Bose–Bose mixture on the strained honeycomb lattice at filling 1/2 + 1/2

Each site of the infinite strained honeycomb lattice (zigzag chains, joined by vertical bonds) holds any number of bosons a and b, with n = n_a + n_b. A site has 2 zigzag bonds and 1 vertical bond.
H = −Σ_zigzag K_ij − 3 Σ_vertical K_ij + Σ u_i, with K_ij = a_i†a_j + ½b_i†b_j + h.c. and u = 2n_a(n_a − 1) + 4n_b(n_b − 1) + 3n_a n_b.
Bound e, the lowest energy per site at mean density ⟨n_a⟩ = 1/2 and ⟨n_b⟩ = 1/2.

Bounds and percentage ranges are rounded outwards (lower ends down, upper ends up), and the tail's coefficients down. Gaps and other percentages come from the printed numbers.

Anderson's bound writes H as a sum of overlapping cluster Hamiltonians h, each at least its lowest level. A chemical potential handles the density: replacing u by v = u + 1.76n_a − 0.29n_b shifts e by 0.735. Each h conserves N = Σ n, so small N can be diagonalized (levels at or near the minimum are rounded down, to certified floors). For the tail of large N, h is bounded by a sum of one-site floors, since K_ij ≤ κ_i + κ_j with κ = n_a + ½n_b, and minimizing over the composition gives u ≥ (23/12)n² − 2n_a − 4n_b. Of the coefficients of n_a and n_b, the lower is used for n.
A zigzag bond has h = −K₁₂ + 0.2(v₁ + v₂). On |a, b⟩, |ab, 0⟩ (symmetrized) it is [0.294, −3/2; −3/2, 0.894]. For N = 0…6 the lowest levels, with their (N_a, N_b), are 0, −0.648 (1, 0), −0.9358 (1, 1), −0.9358 (2, 1), −0.551 (3, 1), 0.223 (4, 1), 1.389 (5, 1). For whole n the floor is (23/60)n² − 1.358n ≥ n − 3.624 on each end, so h ≥ N − 7.248, which is at least −0.248 from N = 7 on.
A vertical bond has 3 times the h of a zigzag bond.
So e ≥ −0.735 − 0.9358 + 1/2 × (−2.8074) ≥ −3.075.

For the star of bonds around a site, let h be 0.59u + 1.1n_a − 0.29n_b at the centre, plus the mean of 0.14u + 0.57n_a + 0.11n_b − K over its 2 zigzag neighbours, plus 0.27u + 0.83n_a + 0.01n_b − 1.5K for its vertical neighbour. For N = 0…7 the lowest levels, with their (N_a, N_b), are 0, −0.979 (0, 1), −1.348 (1, 1), −1.493 (2, 1), −1.507 (2, 2), −1.417 (3, 2), −1.195 (4, 2), −0.866 (4, 3), and none is below −0.427 from there to N = 15. For whole n the floor is 1.1308n² − 3.9n ≥ n − 5.2768 on the centre, 0.13416n² − 0.475n ≥ n − 4.021 on each of 2 tips and 0.5175n² − 1.82n ≥ n − 3.8025 on one tip, so h ≥ N − 17.1213, which is at least −1.1213 from N = 16 on. The stars add up to H with u replaced by u + 2.5n_a − 0.17n_b, so e ≥ −1.165 − 1.507 ≥ −2.672.

Trial states bound e from above. The best Gutzwiller product of one-site states that was found has probabilities P(0), P(1), … ≈ 0.250, 0.527, 0.197, 0.025, 0.001, <0.001, … with |⟨a⟩| = 0.69 and |⟨b⟩| = 0.62. From its unrounded amplitudes, on-site energy 1.0301 and hopping −3.3359 give e ≤ −2.305. Products of clusters of 2 sites, holding all the vertical bonds, give −2.408.

In the table, a cluster's bonds first have equal weights within a class, each with its share of its ends. Then each u, n_a, n_b and bond gets its own weight. The chemical potential is optimized for every entry. Sectors up to the listed N (lower for a row's smaller clusters) are certified one by one, on symmetric states, which hold the lowest level by Perron–Frobenius. Gaps from the reweighted bounds to −2.408 are relative to T = 3.35, the size of the hopping energy in the cluster product.
clusters | sites | N ≤ | states in the largest sector | e ≥ (equal) | e ≥ (reweighted) | gap | seconds
bonds | 2, 2 | 18 | 50 | −3.075 | −3.075 | 20% | 1
pairs of adjacent bonds of one class + vertical bonds | 3, 2 | 11 | 300 | −2.946 | −2.925 | 15% | 2
stars | 4 | 18 | 24650 | −2.678 | −2.672 | 7.9% | 72

Once averaged over the lattice's symmetries, a state has the same ⟨n⟩, ⟨u⟩ and ⟨K⟩ throughout each class, and reweighting exploits that. The optimum of the equally weighted stars has these uncertified averages:
part | averages | its best share of the class's u or K
α: 1 site of degree 3 | ⟨n⟩ = 0.99, ⟨u⟩ = 0.86 | 0.59
β: 2 sites of degree 1 | ⟨n⟩ = 1.00, ⟨u⟩ = 0.74 | 0.14
γ: 1 site of degree 1 | ⟨n⟩ = 1.01, ⟨u⟩ = 0.82 | 0.27
2 zigzag bonds α–β | ⟨K⟩ = 1.35 | 1.00
1 vertical bond α–γ | ⟨K⟩ = 1.44 | 1.00
After reweighting, ⟨u⟩ = 0.83 on sites, ⟨K⟩ = 1.36 on zigzag bonds and ⟨K⟩ = 1.43 on vertical bonds. Leaving the weights of n or of u unoptimized gives −2.674 or −2.678. With all weights free, also making equivalent sites agree on every P(n) up to n = 4 adds nothing visible. At the reweighted optimum (−2.672) the 4-site cluster has N = 4, and P(n) ≈ 0.228, 0.557, 0.201, 0.014, <0.001, … on a site of degree 3, against 0.240, 0.542, 0.197, 0.020, 0.001, <0.001, … in the cluster product. Thus −2.672 ≤ e ≤ −2.408, and the Gutzwiller bound is too high by 3.0% to 11% of T.

With the hopping scaled by s, using reweighted pairs of adjacent bonds of one class + vertical bonds:
s | e ≥ | Gutzwiller e ≤
1/4 | −0.398 | −0.108
1/2 | −1.176 | −0.730
3/4 | −2.037 | −1.490
5/4 | −3.823 | −3.153
3/2 | −4.727 | −4.020
2 | −6.545 | −5.793
As e is concave in s, the true hopping energy at s = 1 is at least (−6.545 + 2.408)/1 = −4.137 and at most (−2.408 + 0.398)/0.75 = −2.68.